From DQ towards DQG, one inequality at a time: triplet CoOH, (10e, 7o)

The model geometry, chosen for the triplet, is Cs, with these bond lengths in Å: Co–O 1.74; O–H 0.98. Angle: H–O–Co 109°. H is the Coulomb Hamiltonian of 10 electrons in the 7 natural orbitals of a ³A″ CASSCF/cc-pVDZ solution, with 13 inner orbitals (10 a′, 3 a″) kept full. This finite model is defined by its integrals in double precision, and its lower bounds say nothing about the continuum.

Orbitals (Cs labels; main atomic weights):
1 (a′): O 2p
2 (a′), 3 (a″): Co 3d
4 (a′): on Co; Co 3d 52%, Co 4s 45%
5 (a″), 6 (a′): Co 3d
7 (a′): on Co; Co 3d 43%, Co 4s 40%

The determinant Φ with occupations |2222110⟩ and unpaired spins up lies at −1456.7513 hartree. E is H's lowest triplet eigenvalue, in millihartree (mEh) from there, and −E will be called the correlation energy. Starting from the DQ lower bound, how much does each short violated inequality of type G buy?

Energy bounds are rounded outwards (lower ones down, upper ones up). The gaps and percentages that follow come from the printed numbers.

⟨H⟩ is linear in the one- and two-electron density matrices (the moments), so its minimum under conditions that every state obeys is a lower bound, here certified in interval arithmetic. The minimizing moments are called the optimum. With annihilators a, occupations n = a†a and their total N, ⟨B†B⟩ ≥ 0 for any linear combination B of monomials aa (D), a†a† (Q) or a†a (G). The moments are averaged over the triplet (Ψ's below, too), and obey the sum rules ⟨S²⟩ = 2 and ⟨X(N − 10)⟩ = 0 for X = 1 or a†a.

Full CI (110 ³A″ functions) gives a state Ψ with the leading weights |2222110⟩ 0.511, |2221111⟩ 0.212, |2220112⟩ 0.177, |2112220⟩ 0.050, |2111221⟩ 0.019, |2110222⟩ 0.016 and occupations 1.999, 1.909, 1.908, 1.373, 1.091, 1.086, 0.634. With such a weight, Φ may lie well above the Hartree–Fock determinant, which would make relative gaps look smaller. Another triplet lies only about 3.3 mEh higher, so an optimum may resemble a mixture of states more than Ψ. Ψ proves E ≤ −107.5 and is numerically exact, so a lower bound's gap to that is its own slack. DQ gives E ≥ −185.1, a gap of 72% of the correlation energy, and DQG gives E ≥ −128.1 (19%, in 0.2 s). Each step below finds a few monomials that expose a violation in the last optimum, imposes the condition on all their combinations (a small block of its matrix), and minimizes again. Progress is given as a share of the way from DQ to DQG. Moments are uncertified, and those of the DQ optimum include the occupations 1.978, 1.539, 1.622, 1.522, 1.259, 1.599, 0.480.

Step 1. The optimum violates G on orbital 7 [on Co]. For B = a†₇↑a₇↓, B†B = (1−n₇↑)n₇↓ = n₇↓ − n₇↑n₇↓ has the mean 0.119 in Ψ, but −0.316 in that optimum. Then E ≥ −181.7, up by 3.4, and 6.0% of the way.

Step 2. The optimum violates G on orbitals 4 [on Co], 5 [Co 3d] and 7 [on Co]. Take B₁ = a†₅↑a₄↓ and B₂ = a†₅↑a₇↓.
rounded mean of | Ψ | after step 1
B₁†B₁ = n₄↓(1−n₅↑) = n₄↓ − n₄↓n₅↑ | 0.295 | 0.223
B₂†B₂ = (1−n₅↑)n₇↓ = n₇↓ − n₅↑n₇↓ | 0.126 | −0.009
B₁†B₂ = (1 − n₅↑)a†₄↓a₇↓ | 0.086 | 0.268
The last column's −0.009 for B₂ is already impossible, and the cross term makes it worse. For B = B₁ − B₂, ⟨B†B⟩ = 0.223 − 0.009 − 2×0.268 = −0.322, against 0.249 in Ψ. Then E ≥ −180.1, up by 1.6, and 8.8% of the way.

Step 3. The optimum violates G on orbitals 2, 3, 5 [Co 3d]. Take B₁ = a†₂↑a₅↑ and B₂ = a†₂↑a₃↑.
rounded mean of | Ψ | after step 2
B₁†B₁ = (1−n₂↑)n₅↑ = n₅↑ − n₂↑n₅↑ | 0.046 | 0.039
B₂†B₂ = (1−n₂↑)n₃↑ = n₃↑ − n₂↑n₃↑ | 0.015 | 0.015
B₁†B₂ = (1 − n₂↑)a†₅↑a₃↑ | 0.000 | −0.138
In the last column the cross term's size exceeds the Cauchy–Schwarz limit √(0.039×0.015) = 0.024. For B = B₁ + B₂, ⟨B†B⟩ = 0.039 + 0.015 − 2×0.138 = −0.222, against 0.061 in Ψ. Then E ≥ −179.9, up by 0.2, and 9.1% of the way.

Step 4. The optimum violates G on orbitals 4, 7 [on Co]. Take B₁ = a†₇↓a₄↓ and B₂ = a†₄↑a₇↑.
rounded mean of | Ψ | after step 3
B₁†B₁ = n₄↓(1−n₇↓) = n₄↓ − n₄↓n₇↓ | 0.604 | 0.634
B₂†B₂ = (1−n₄↑)n₇↑ = n₇↑ − n₄↑n₇↑ | 0.234 | 0.229
B₁†B₂ = a†₄↓a₇↓a†₄↑a₇↑ = a†₄↑a†₄↓a₇↓a₇↑ | −0.329 | −0.458
In the last column the cross term's size exceeds the Cauchy–Schwarz limit √(0.634×0.229) = 0.381. For B = B₁ + 2B₂, ⟨B†B⟩ = 0.634 + 4×0.229 − 4×0.458 = −0.282, against 0.224 in Ψ. Then E ≥ −179.8, up by 0.1, and 9.3% of the way.

Step 5. The optimum violates G on orbitals 3, 5 [Co 3d] and 7 [on Co]. Take B₁ = a†₃↑a₇↑ and B₂ = a†₅↑a₇↑.
rounded mean of | Ψ | after step 4
B₁†B₁ = (1−n₃↑)n₇↑ = n₇↑ − n₃↑n₇↑ | 0.017 | 0.090
B₂†B₂ = (1−n₅↑)n₇↑ = n₇↑ − n₅↑n₇↑ | 0.161 | 0.013
B₁†B₂ = −n₇↑a†₅↑a₃↑ | −0.001 | 0.110
In the last column the cross term's size exceeds the Cauchy–Schwarz limit √(0.090×0.013) = 0.034. For B = B₁ − B₂, ⟨B†B⟩ = 0.090 + 0.013 − 2×0.110 = −0.117, against 0.180 in Ψ. Then E ≥ −179.7, up by 0.1, and 9.5% of the way.

Step 6. The optimum violates G on orbitals 1 [O 2p] and 4 [on Co]. Take B₁ = a†₁↑a₄↓ and B₂ = a†₄↑a₄↓.
rounded mean of | Ψ | after step 5
B₁†B₁ = (1−n₁↑)n₄↓ = n₄↓ − n₁↑n₄↓ | 0.001 | 0.016
B₂†B₂ = (1−n₄↑)n₄↓ = n₄↓ − n₄↑n₄↓ | 0.119 | 0.006
B₁†B₂ = −n₄↓a†₄↑a₁↑ | −0.001 | −0.068
In the last column the cross term's size exceeds the Cauchy–Schwarz limit √(0.016×0.006) = 0.010. For B = B₁ + B₂, ⟨B†B⟩ = 0.016 + 0.006 − 2×0.068 = −0.114, against 0.118 in Ψ. Then E ≥ −176.9, up by 2.8, and 14% of the way.

Step 7. The optimum violates G on orbitals 1 [O 2p] and 7 [on Co]. Take B₁ = a†₇↑a₇↓ and B₂ = a†₁↑a₇↓.
rounded mean of | Ψ | after step 6
B₁†B₁ = (1−n₇↑)n₇↓ = n₇↓ − n₇↑n₇↓ | 0.119 | 0.011
B₂†B₂ = (1−n₁↑)n₇↓ = n₇↓ − n₁↑n₇↓ | 0.001 | 0.011
B₁†B₂ = −n₇↓a†₁↑a₇↑ | 0.001 | −0.080
In the last column the cross term's size exceeds the Cauchy–Schwarz limit √(0.011×0.011) = 0.011. For B = B₁ + B₂, ⟨B†B⟩ = 0.011 + 0.011 − 2×0.080 = −0.138, against 0.122 in Ψ. Then E ≥ −175.8, up by 1.1, and 16% of the way.

Step 8. The optimum violates G on orbitals 4 [on Co], 6 [Co 3d] and 7 [on Co]. Take B₁ = a†₆↑a₄↓ and B₂ = a†₆↑a₇↓.
rounded mean of | Ψ | after step 7
B₁†B₁ = n₄↓(1−n₆↑) = n₄↓ − n₄↓n₆↑ | 0.297 | 0.062
B₂†B₂ = (1−n₆↑)n₇↓ = n₇↓ − n₆↑n₇↓ | 0.128 | −0.008
B₁†B₂ = (1 − n₆↑)a†₄↓a₇↓ | 0.087 | 0.106
The last column's −0.008 for B₂ is already impossible, and the cross term makes it worse. For B = B₁ − B₂, ⟨B†B⟩ = 0.062 − 0.008 − 2×0.106 = −0.158, against 0.251 in Ψ. Then E ≥ −175.5, up by 0.3, and 17% of the way.

Step 9. The optimum violates G on orbitals 3 [Co 3d], 4 [on Co], 5 [Co 3d] and 7 [on Co]. Take B₁ = a†₅↑a₄↑, B₂ = a†₅↓a₇↓ and B₃ = a†₃↑a₇↑.
rounded mean of | Ψ | after step 8
B₁†B₁ = n₄↑(1−n₅↑) = n₄↑ − n₄↑n₅↑ | 0.328 | 0.375
B₂†B₂ = (1−n₅↓)n₇↓ = n₇↓ − n₅↓n₇↓ | 0.161 | 0.083
B₃†B₃ = (1−n₃↑)n₇↑ = n₇↑ − n₃↑n₇↑ | 0.017 | 0.073
B₁†B₂ = a†₄↑a₅↑a†₅↓a₇↓ = a†₄↑a†₅↓a₇↓a₅↑ | −0.174 | −0.187
B₁†B₃ = a†₄↑a₅↑a†₃↑a₇↑ = −a†₃↑a†₄↑a₇↑a₅↑ | 0.003 | 0.093
B₂†B₃ = a†₇↓a₅↓a†₃↑a₇↑ = −a†₃↑a†₇↓a₇↑a₅↓ | −0.001 | 0.063
For B = B₁ + B₂ − B₃, the last column gives ⟨B†B⟩ = 0.375 + 0.083 + 0.073 − 2×0.187 − 2×0.093 − 2×0.063 = −0.155, against 0.154 in Ψ. Then E ≥ −175.3, up by 0.2, and 17% of the way.

Step 10. The optimum violates G on orbitals 3 [Co 3d], 4 [on Co], 5 [Co 3d] and 7 [on Co]. Take B₁ = a†₇↓a₄↓, B₂ = a†₄↑a₇↑ and B₃ = a†₃↑a₅↑.
rounded mean of | Ψ | after step 9
B₁†B₁ = n₄↓(1−n₇↓) = n₄↓ − n₄↓n₇↓ | 0.604 | 0.550
B₂†B₂ = (1−n₄↑)n₇↑ = n₇↑ − n₄↑n₇↑ | 0.234 | 0.208
B₃†B₃ = (1−n₃↑)n₅↑ = n₅↑ − n₃↑n₅↑ | 0.046 | 0.101
B₁†B₂ = a†₄↓a₇↓a†₄↑a₇↑ = a†₄↑a†₄↓a₇↓a₇↑ | −0.329 | −0.338
B₁†B₃ = a†₄↓a₇↓a†₃↑a₅↑ = a†₃↑a†₄↓a₇↓a₅↑ | −0.002 | −0.057
B₂†B₃ = a†₇↑a₄↑a†₃↑a₅↑ = −a†₃↑a†₇↑a₅↑a₄↑ | 0.002 | −0.093
For B = B₁ + 2B₂ + B₃, the last column gives ⟨B†B⟩ = 0.550 + 4×0.208 + 0.101 − 4×0.338 − 2×0.057 − 4×0.093 = −0.355, against 0.274 in Ψ. Then E ≥ −174.9, up by 0.4, and 18% of the way.

Some later steps, taken in the same way:
step | type | the block's lowest eigenvalue | E ≥ | of the way | gap over −E
15 | G | −0.036 | −174.5 | 19% | 62%
20 | G | −0.026 | −173.3 | 21% | 61%
30 | G | −0.0049 | −172.0 | 23% | 60%
40 | G | −0.00023 | −171.7 | 24% | 60%

At step 10, withdrawing the block of step 1, 2, 3, 4, 5, 6, 7, 8, 9 or 10 would cost under 0.1, 2.3, under 0.1, under 0.1, under 0.1, 2.7, 1.3, 0.1, 0.2 or 0.4 mEh. After step 40, the whole matrix still has an eigenvalue of −0.43 in G.